Weighted cluster bounds for the Hubbard model on the zigzag ladder at n = 1

Spin-½ electrons move on an infinite one-dimensional lattice. The bonds are of two types:
  α (first neighbours): j–(j+1), with t = 1
  β (second neighbours): j–(j+2), with t = 0.3
Each site has four bonds.

  H = −Σ_bonds t T_ij + Σ_sites U d_i,

with T_ij = Σ_σ (c†_iσ c_jσ + h.c.), n_i = n_i↑ + n_i↓ and d_i = n_i↑ n_i↓. Here U = 4. There is n = 1 electron per site, and e is the ground-state energy per site. How well do clusters of 2 to 8 sites, and stars, bound e from below?

Bounds are rounded outwards (lower ones down, upper ones up), and levels are rounded down unless marked “about”. Unless stated otherwise, gaps and percentages come from the printed numbers.

Single bonds. Sharing each site's terms equally among its bonds writes H − μ Σ n_i, with μ = 1, as a sum of two-site operators h.
  α, 1 per cell: h = −T_12 + (d_1 + d_2) − 0.25(n_1 + n_2). Its covalent and even ionic singlets form [[−0.5, −2], [−2, 0.5]]. With N = 0 to 4 electrons the lowest levels are 0, −1.25, −0.5√17 ≥ −2.0616, −0.75 and 1.
  β, 1 per cell: h = −0.3 T_12 + (d_1 + d_2) − 0.25(n_1 + n_2). Its covalent and even ionic singlets form [[−0.5, −0.6], [−0.6, 0.5]]. The levels are 0, −0.55, −0.1√61 ≥ −0.7811, −0.05 and 1.
A cell has ⟨Σ n_i⟩ = 1, so e ≥ −2.0616 − 0.7811 + 1 = −1.8427.

Stars. Give each site its own terms, with μ = 2, and half of each of its bonds. Its neighbours then enter through a single orbital 2, with hopping ½√(Σt²).
  Σt² = 2 × 1² + 2 × 0.3², so h = −√0.545 T_12 + 4 d_1 − 2 n_1, with lowest levels 0, −1 − 0.05√618 ≥ −2.2430, −1 − 0.1√318 ≥ −2.7833, −1 − 0.05√618 ≥ −2.2430 and 0 for N = 0 to 4.
So e ≥ −2.7833 + 2 = −0.7833.

Upper bounds come from trial states. Uncorrelated sites, filled at random so as to minimize just the on-site terms, have energy 0. A Hartree–Fock state in a doubled cell (local spins up to 0.38, hardly any net spin) gives e ≤ −0.4691. Matrix-product states of bond dimension 16, 40 and 100 give e ≤ −0.5738, −0.5755 and −0.5756. A gap is the distance from a lower bound to −0.5756, relative to the energy 0.5756 gained over the uncorrelated sites.

Anderson's clusters. Averaging a ground state over the lattice's symmetries keeps its energy and gives equivalent terms equal means. So if a cluster operator h has the same total coefficient, for each type of term, as one cell of H − μ Σ n_i, then e − μ = ⟨h⟩, which is at least the lowest level λ of h over all sectors of particle number and Sᶻ. Each bound has its own best μ, and a cluster's means refer to a mixture of the lowest states of h with the right density. The table gives the lower bound on e when each total is shared equally, and when the shares are optimized.
row | sites | shape | bonds | largest sector | equal weights | optimized | gap | seconds
(a) | 0 1 2 | triangle | 2α 1β | 9 | −0.8053 | −0.7209 | 25% | <0.1
(b) | 0 1 2 3 | two triangles | 3α 2β | 36 | −0.7889 | −0.6810 | 18% | 0.1
(c) | 0 1 2 3 4 | three triangles | 4α 3β | 100 | −0.7033 | −0.6231 | 8.3% | 0.3
(d) | 0 1 2 3 4 5 | four triangles | 5α 4β | 400 | −0.7014 | −0.6137 | 6.6% | 0.6
(e) | 0 1 2 3 4 5 6 | five triangles | 6α 5β | 1225 | −0.6651 | −0.5968 | 3.7% | 2
(f) | 0 1 2 3 4 5 6 7 | six triangles | 7α 6β | 4900 | −0.6648 | −0.5939 | 3.2% | 13
Optimized, (c) with 5 sites beats every equal-weight row.

Number the sites as listed, from 1. Row (a) has bonds α 12 23, β 13. Its optimized weights, at μ = 3.18, round to
  h = −(T_12 + T_23)/2 − 0.3 T_13 + 0.59(d_1 + d_3)/2 + 3.41 d_2 − 0.89(n_1 + n_3)/2 − 2.29 n_2.
With 0, 1, 2, … electrons the lowest levels are about 0.00, −2.56, −3.82, −3.901, −3.902, −3.75, −2.36. The proved minimum gives e ≥ −3.9016 + 3.18 = −0.7216. A separate certificate, not shown, has less rounded coefficients, and its own minimum over all particle numbers gives −0.7209.

Row (c) has bonds α 12 23 34 45, β 13 24 35. Its optimized weights, at μ = 2.68, round to
  h = −0.3(T_12 + T_45)/2 − 0.7(T_23 + T_34)/2 − 0.14(T_13 + T_35)/2 − 0.16 T_24 + 0.06(d_1 + d_5)/2 + 2.3(d_2 + d_4)/2 + 1.64 d_3 − 0.08(n_1 + n_5)/2 − 1.49(n_2 + n_4)/2 − 1.11 n_3.
The levels are about 0.00, −1.53, −2.70, −3.14, −3.289, −3.303, −3.293, −3.20, −2.86, −2.26, −1.36. The proved minimum gives e ≥ −3.3031 + 2.68 = −0.6231.

Row (d) has bonds α 12 23 34 45 56, β 13 24 35 46. Its optimized weights, at μ = 2.69, round to
  h = −0.17(T_12 + T_56)/2 − 0.5(T_23 + T_45)/2 − 0.33 T_34 − 0.13(T_13 + T_46)/2 − 0.17(T_24 + T_35)/2 + 0.06(d_1 + d_6)/2 + 1.35(d_2 + d_5)/2 + 2.59(d_3 + d_4)/2 − 0.1(n_1 + n_6)/2 − 0.93(n_2 + n_5)/2 − 1.66(n_3 + n_4)/2.
The levels are about 0.00, −1.30, −2.32, −2.82, −3.21, −3.259, −3.304, −3.300, −3.293, −3.08, −2.77, −2.22, −1.38. The proved minimum gives e ≥ −3.3037 + 2.69 = −0.6137.

Row (e) has bonds α 12 23 34 45 56 67, β 13 24 35 46 57. In its certificate, at μ = 2.58, h is the sum over rows of the coefficient times the average of the operators.
operators | equal share | mean at equal shares (uncertified) | optimized coefficient, rounded
T_ij on α bonds, total −1:
  T_12, T_67 | 1/3 | 1.29 | −0.13
  T_23, T_56 | 1/3 | 0.88 | −0.35
  T_34, T_45 | 1/3 | 1.06 | −0.52
T_ij on β bonds, total −0.3:
  T_13, T_57 | 2/5 | 0.01 | −0.05
  T_24, T_46 | 2/5 | 0.04 | −0.15
  T_35 | 1/5 | 0.01 | −0.1
d_i, total 4:
  d_1, d_7 | 2/7 | 0.09 | 0
  d_2, d_6 | 2/7 | 0.11 | 0.99
  d_3, d_5 | 2/7 | 0.11 | 1.87
  d_4 | 1/7 | 0.11 | 1.14
n_i, total −2.58:
  n_1, n_7 | 2/7 | 1.02 | −0.02
  n_2, n_6 | 2/7 | 0.98 | −0.61
  n_3, n_5 | 2/7 | 1.00 | −1.21
  n_4 | 1/7 | 0.99 | −0.74
The levels are about 0.00, −1.14, −2.07, −2.56, −2.94, −3.12, −3.171, −3.177, −3.177, −3.147, −2.98, −2.72, −2.38, −1.85, −1.16. The proved minimum gives e ≥ −3.1770 + 2.58 = −0.5970. A separate certificate with less rounded coefficients gives −0.5968. Equal weights let ⟨T_12⟩ exceed ⟨T_23⟩ by 0.41, and the optimum brings both to about 1.02.

Reweighting (e) gains 0.0683, or 76% of its gap at equal weights. By the unrounded bounds of separate runs, reweighting only T_ij gives 12% of that gain, only n_i gives 2% and only d_i gives 1%. Reweighting all but T_ij gives 31%, all but n_i gives 22% and all but d_i gives 15%.

The gap 0.0212 of (e) splits among the terms of H by the difference of their uncertified means:
term | coefficient per site | mean in the bound | in the best trial state | part of the gap
T_ij on α bonds | −1 | 1.0191 | 0.9715 | 0.048
T_ij on β bonds | −0.3 | 0.0185 | 0.0137 | 0.001
d_i | 4 | 0.1070 | 0.1000 | −0.028

Result: −0.5939 ≤ e ≤ −0.5756, a gap of 3.2%. The lower bound comes from row (f), by a separate certificate that is not shown. The best mean-field energy found, −0.4691, is too high by 0.1065 to 0.1248.